Critical couplings of the finite-range well r²(1 − r⁶)², from Birman–Schwinger traces

In the continuum in three dimensions, H = −∇² − g v(r) (ħ = 1, mass ½), with v(r) = r²(1 − r⁶)² for r < 1 and v = 0 beyond. Bound states with ℓ = 0 appear at couplings g₁ < g₂ < …. Bound the first two from the sums Tₙ = Σⱼ gⱼ⁻ⁿ, then repeat for ℓ = 1 and for ℓ = 2.

Bounds are rounded outwards (lower ones down, upper ones up). Percentages come from the printed numbers.

At zero energy the radial function is f, with f″ + 2f′/r = −g v f and f(0) = 1. It joins 1/r at r = 1 when the Jost function D(g) = f(1) + f′(1) vanishes. In f = Σ(−g)ⁿfₙ, with f₀ = 1, the step from v fₙ to fₙ₊₁ turns r^p into r^(p+2)/((p + 2)(p + 3)). With D = Σ(−g)ⁿdₙ, so that dₙ₊₁ = ∫₀¹ r v fₙ dr:

v f₀ = r² − 2r⁸ + r¹⁴
f₁ = r⁴/20 − r¹⁰/55 + r¹⁶/272
d₁ = 1/4 − 1/5 + 1/16 = 9/80 = 0.1125
v f₁ = r⁶/20 − 13r¹²/110 + 1347r¹⁸/14960 − 191r²⁴/7480 + r³⁰/272
f₂ = r⁸/1440 − 13r¹⁴/23100 + 449r²⁰/2094400 − 191r²⁶/5250960 + r³²/287232
d₂ = 1/160 − 13/1540 + 1347/299200 − 191/194480 + 1/8704 = 314361/217817600 ≈ 0.001443230
d₃ ≈ 7.059779×10⁻⁶, d₄ ≈ 1.819278×10⁻⁸

Decimals are shown rounded, and later steps use unrounded values. D is the determinant Π(1 − g/gⱼ) of a positive kernel, so T₁ = d₁, T₂ = d₁T₁ − 2d₂, and so on by Newton's identities:

T₂ = 81/6400 − 314361/108908800 = 66501/6806800 ≈ 0.009769789
T₃ = 598509/544544000 − 2829249/17425408000 + 854107/40327372800 = 101567/106029000 ≈ 0.0009579172
T₄ ≈ 0.00010776568 − 0.00001410006 + 7.9423×10⁻⁷ − 7.277×10⁻⁸ ≈ 0.00009438708

Positivity means Tₙ^(−1/n) < g₁ < Tₙ₋₁/Tₙ. By Bonferroni's inequalities, the first zero of D cut off at order n is a lower bound for odd n and an upper one for even n. A validated node count gives 10.1455220 < g₁ < 10.1455221, and brackets give each printed bound's relative error, from the middle of that interval.

n | Tₙ^(−1/n) | Tₙ₋₁/Tₙ | zero at order n
1 | 8.8 (13%) | none | 8.8 (13%)
2 | 10.117 (0.28%) | 11.6 (14%) | 10.232 (0.85%)
3 | 10.1443 (0.012%) | 10.199 (0.53%) | 10.1433 (0.022%)
4 | 10.145462 (0.00059%) | 10.1489 (0.033%) | 10.145559 (0.00036%)

Four traces also define a 2×2 Ritz problem, (T₁ − gT₂)(T₃ − gT₄) = (T₂ − gT₃)², or g² − 277.7225g + 2715.047 = 0. Its roots G₁ ≈ 10.14684 and G₂ ≈ 267.58 give g₁ ≤ 10.1469, 2.5 times closer than T₃/T₄, and g₂ ≤ 268. Taking G₂⁻⁴ ≈ 1.95×10⁻¹⁰ out of T₄ raises that trace's bound from 10.145462 to g₁ ≥ 10.145468, which removes 10% of its error. Taking G₁⁻² ≈ 0.0097127 out of T₂ gives g₂ ≥ 132, which is 9.9% below the node count's g₂ ≈ 146.50.

For ℓ = 1, the divisor is (p + 2)(p + 5) and D = f(1) + f′(1)/3:
v f₀ = r² − 2r⁸ + r¹⁴
f₁ = r⁴/28 − r¹⁰/65 + r¹⁶/304
d₁ = 1/12 − 1/15 + 1/48 = 3/80 = 0.0375
v f₁ = r⁶/28 − 79r¹²/910 + 9651r¹⁸/138320 − 217r²⁴/9880 + r³⁰/304
f₂ = r⁸/2464 − 79r¹⁴/216580 + 9651r²⁰/63627200 − 217r²⁶/7449520 + r³²/340480
d₂ = 1/672 − 79/38220 + 3217/2766400 − 217/770640 + 1/29184 = 678051/2013939200 ≈ 0.0003366790
d₃ ≈ 1.329428×10⁻⁶, d₄ ≈ 2.940475×10⁻⁹
T₂ = 9/6400 − 678051/1006969600 = 1845/2517424 ≈ 0.0007328920
T₃ = 1107/40278784 − 2034153/161115136000 + 240442423811/60287189394432000 ≈ 0.00001884627
T₄ ≈ 7.067353×10⁻⁷ − 2.467493×10⁻⁷ + 4.98535×10⁻⁸ − 1.17619×10⁻⁸ ≈ 4.980776×10⁻⁷
Then g² − 493.7187g + 17209.90 = 0, so 37.6427 ≤ g₁ ≤ 37.744 and, from T₂, 179 ≤ g₂ ≤ 456.

For ℓ = 2, the divisor is (p + 2)(p + 7) and D = f(1) + f′(1)/5:
v f₀ = r² − 2r⁸ + r¹⁴
f₁ = r⁴/36 − r¹⁰/75 + r¹⁶/336
d₁ = 1/20 − 1/25 + 1/80 = 9/400 = 0.0225
v f₁ = r⁶/36 − 31r¹²/450 + 1447r¹⁸/25200 − 27r²⁴/1400 + r³⁰/336
f₂ = r⁸/3744 − 31r¹⁴/119700 + 1447r²⁰/12600000 − 27r²⁶/1128400 + r³²/397824
d₂ = 1/1440 − 31/31500 + 1447/2520000 − 27/182000 + 1/53760 = 4507/29120000 ≈ 0.0001547734
d₃ ≈ 5.108748×10⁻⁷, d₄ ≈ 9.876262×10⁻¹⁰
T₂ = 81/160000 − 4507/14560000 = 179/910000 ≈ 0.0001967033
T₃ = 1611/364000000 − 40563/11648000000 + 367651115651/239883396480000000 ≈ 2.476048×10⁻⁶
T₄ ≈ 5.571108×10⁻⁸ − 3.044443×10⁻⁸ + 1.149468×10⁻⁸ − 3.950505×10⁻⁹ ≈ 3.281083×10⁻⁸
Then g² − 777.2553g + 52659.99 = 0, so 74.303 ≤ g₁ ≤ 74.99 and, from T₂, 230 ≤ g₂ ≤ 703.

In these two cases node counts give g₁ ≈ 37.6517 and 74.388, and g₂ ≈ 213.06 and 287.98, so g₂/g₁ goes from 14.4 to 5.66 and 3.87. Bargmann's 1/T₁ now falls short of g₁ by 29% and 40%, and T₂^(−1/2) by 1.9% and 4.2%. Since 74.99 < 132, the first ℓ = 2 level binds before the second ℓ = 0 level.